Gap of a frustration-free condensate with 3 modes

N bosons with annihilators a, b, c have the Hamiltonian H/N, where H = B₁†B₁ + B₂†B₂ + B₃†B₃ + B₄†B₄ and
B₁ = 2a² − ab
B₂ = 2ab − bc
B₃ = 2ac − b²
B₄ = b² − bc
Bound the least nonzero level Δ as N → ∞.

All bounds are rounded outwards (lower ones down, upper ones up). The percentage width comes from the printed bounds.

H is a sum of positive terms hᵢⱼ, one for each pair of particles. On monomials in the creation operators it acts by differentiation, and is an integer matrix. Two particles: H = [[8,−2,0,0,0], [−4,5,0,0,−2], [0,0,4,−4,0], [0,0,−2,4,−1], [0,−2,0,−2,2]] on a²,ab,ac,b²,bc; and H = 0 on any other pair. So a pair term has norm at most 9.855.

Upper bounds. A condensate φ on which every B vanishes has zero energy. Move one boson to an eigenvector of the weighted sum of ∇B∇Bᵀ/|φ|². That state is an eigenstate of H/N up to an error of order 1/√N, so each nonzero eigenvalue x is at least Δ. For example, by amplitudes a:b:c,
0:0:1 has [[4,0,0], [0,2,0], [0,0,0]], x(x − 2)(x − 4) = 0, so Δ ≤ 2.
1:2:2 has [[12,−6,0], [−6,7,−4], [0,−4,4]]/3, x(3x² − 23x + 36) = 0, so Δ ≤ (23 − √97)/6 ≤ 2.192.

Lower bounds. H² sums products of pair terms that coincide (≥ 0), share one particle (T) or are disjoint (R ≥ 0). If T + tR ≥ κH for n particles and some fixed t, averaging over the n-subsets of N particles gives T + tR(n − 3)/(N − 3) ≥ κH(N − 2)/(n − 2). For large N the left side is at most H², so Δ ≥ κ/(n − 2). For n = 3, κ is the least generalized eigenvalue away from the zero mode. On the class of connected states on which H acts:
a³,a²b,a²c,ab²,abc,ac²,b³,b²c,bc²: H = [[24,−4,0,0,0,0,0,0,0], [−12,18,0,−4,−2,0,0,0,0], [0,0,16,−4,−2,0,0,0,0], [0,−4,−4,14,−1,0,0,−4,0], [0,−4,−4,−2,11,0,−12,0,−4], [0,0,0,0,0,8,0,−4,0], [0,0,0,0,−2,0,12,−2,0], [0,0,0,−4,0,−4,−6,8,−2], [0,0,0,0,−2,0,0,−2,4]], T = [[408,−116,0,16,4,0,0,0,0], [−348,250,24,−76,−40,0,24,8,8], [0,24,160,−84,−28,0,24,16,0], [48,−76,−84,146,−3,16,24,−60,12], [24,−80,−56,−6,100,0,−180,28,−32], [0,0,0,16,0,32,24,−32,0], [0,8,8,8,−30,8,102,−28,12], [0,8,16,−60,14,−32,−84,66,−12], [0,8,0,12,−16,0,36,−12,8]], κ = 0.3232
So Δ ≥ 0.323.

Lower bounds on Δ as n grows. Knabe's version uses only the n-particle gap ε and the pair term's norm, and the other columns are κ/(n − 2):
n | largest matrix | gap ε of H ≥ | Knabe (ε − 9.855)/(n − 2) | t = 0 | t = 1 | t = 100 | seconds
3 | 9 | 4.478 | none | 0.323 | 0.323 | 0.323 | 0.02
4 | 14 | 6.181 | none | 0.362 | 0.454 | 0.814 | 0.02
5 | 20 | 7.233 | none | 0.381 | 0.560 | 1.14 | 0.02
7 | 35 | 9.458 | none | 0.401 | 0.749 | 1.61 | 0.02
10 | 65 | 13.82 | 0.495 | 0.414 | 1.00 | 1.911 | 0.03
15 | 135 | 23.62 | 1.05 | 0.425 | 1.37 | 1.9922 | 0.09
25 | 350 | 45.39 | 1.545 | 0.434 | 1.74 | 1.9969 | 0.6

So 1.9969 ≤ Δ ≤ 2, a width of 0.16% of the upper bound. A worst state (uncertified) at n = 25, t = 100 has mean composition ≈0:4:96%, against 0:0:100% for the best condensate above.